Heat-bath dynamics of the ferromagnetic Ising chain in a field

Each site of an infinite chain has a spin + or −. A configuration's weight has a factor 4 for each pair of equal neighbours and 2 for each + spin. At rate 1 each site is redrawn given all the others. Bound the generator's gap Δ in equilibrium.

All bounds are rounded outwards (lower ones down, upper ones up). The percentage width comes from the printed bounds, as does the percentage after “at least”, which is rounded down.

Minus the generator is H = Σhᵢ, with projectors hᵢ = 1 − (conditional average over site i). In each context, with a dot for that site, the odds of +:− are
32:1 in +·+
2:1 in +·− −·+
1:8 in −·−

Path coupling gives Δ ≥ κ if a one-site difference between two copies always heals faster, by κ, than it spreads. It spreads to a neighbour at the difference of that neighbour's two flip rates. The worst contexts, one for each net rate:
context | healing rate | spreading rates at offsets −1,1 | net
++·++ | 1 | 10/33, 10/33 | 13/33
++·+− | 1 | 10/33, 5/9 | 14/99
−+·+− | 1 | 5/9, 5/9 | −1/9
So it fails.

H² is H plus anticommutators, and only nearby ones can be negative. They obey {hᵢ,hⱼ} ≥ −c(hᵢ + hⱼ), with c the largest canonical correlation below 1 between the two sites, given the rest. The leading cases, one for each nonzero value:
context | joint weights | c²
+··+ | [[64,2], [2,1]] | 60²/(66·3·66·3) = 0.0918
+··− | [[32,16], [1,8]] | 240²/(48·9·33·24) = 50/297
−··− | [[2,1], [1,8]] | 15²/(3·9·3·9) = 25/81
So c ≤ 5/9: H² ≥ (1 − 2c)H has coefficient −1/9 and fails.

The transfer matrix on +, − is [[8,1], [2,4]]. From x² − 12x + 30 = 0 its top eigenvalue is 6 + √6, with left vector (1, 0.2247) and right (1, 0.4495). Unrounded, these give P(++) = 0.860, P(+−) = 0.0483, P(−+) = 0.0483, P(−−) = 0.0434.

Upper bounds. A test function Σₓe^(ikx)uₓ gives Δ ≤ f/S, its Dirichlet form over its variance, per site. Below, [w] is 1 where the string w occurs and 0 elsewhere. For u = spin at k = 0, f sums probability × rate × |change|² over one direction of each move that contributes: +(−→+)+ 0.0254 × 32/33 × 4; +(−→+)− 0.0229 × 2/3 × 4; −(−→+)+ 0.0229 × 2/3 × 4; −(−→+)− 0.0206 × 1/9 × 4. S is the Fourier sum of the covariances at all distances, and both come from unrounded values. The best few distinct bounds from each length of string, with k the best multiple of π/2 or π/3 for each u:
u | mean | covariance at distance 0, 1, … | k | S | f | Δ ≤
spin | 0.816 | 0.333, 0.140, 0.0589 | 0 | 0.816 | 0.230 | 0.282
[++] | 0.860 | 0.120, 0.0747, 0.0314 | 0 | 0.378 | 0.129 | 0.342
[−−] | 0.0434 | 0.0415, 0.0187, 0.00785 | 0 | 0.10597 | 0.039636 | 0.375
[+++] | 0.814 | 0.151, 0.108, 0.0670 | 0 | 0.598 | 0.238 | 0.398
[−−−] | 0.0206 | 0.0201, 0.00931, 0.00419 | 0 | 0.05320 | 0.02424 | 0.456
[++++] | 0.771 | 0.177, 0.136, 0.0968, 0.0600 | 0 | 0.8485 | 0.3744 | 0.442
Optimizing u on 2, 3, 4, 7, 9 sites (2, 4, 8, 64, 256 parameters, 0.3 s) gives Δ ≤ 0.278, 0.2710, 0.2682, 0.2665, 0.2664 at k = 0.

Lower bounds. Let εₘ be the least nonzero level of m consecutive terms with the worst fixed boundary. Terms more than 1 apart commute, so their products are ≥ 0, and ‖h‖ ≤ 1. Squaring the block and adding its translates, as Knabe did, then gives Δ ≥ (mεₘ − 1)/(m − 1). Gosset and Mozgunov's weights j(m + 1 − j) on the terms give (75/77)(ε₈ − 1/15) at m = 8. A semidefinite program also finds a γ for which H² − γH splits into positive m-term pieces and positive distant products, so Δ ≥ γ.
m | largest matrix | εₘ ≥ | that boundary | Knabe | Gosset–Mozgunov | unknowns in the program | γ | seconds
2 | 4 | 4/9 | −…− | none | none | 4 | 0.0814 | 0.01
3 | 8 | 0.2891 | −…− | none | none | 24 | 0.159 | 0.02
4 | 16 | 0.2371 | −…− | none | 0.0441 | 112 | 0.211 | 0.03
5 | 32 | 0.2205 | −…− | 0.0256 | 0.0849 | 480 | 0.244 | 0.1
6 | 64 | 0.2179 | −…− | 0.0614 | 0.114 | 1984 | 0.2591 | 2
7 | 128 | 0.2209 | −…− | 0.0910 | 0.137 | 8064 | 0.2635 | 94
8 | 256 | 0.2259 | −…− | 0.115 | 0.155 | – | not run | 0.1

So 0.2635 ≤ Δ ≤ 0.2664, a width of 1.1% of the upper bound. The level ε₈ ≤ 0.2260, with 3, 11, 17, 19, 19, 17, 11, 3% of its energy on successive terms, lies at least 14% below Δ: the ends put it inside the bulk gap.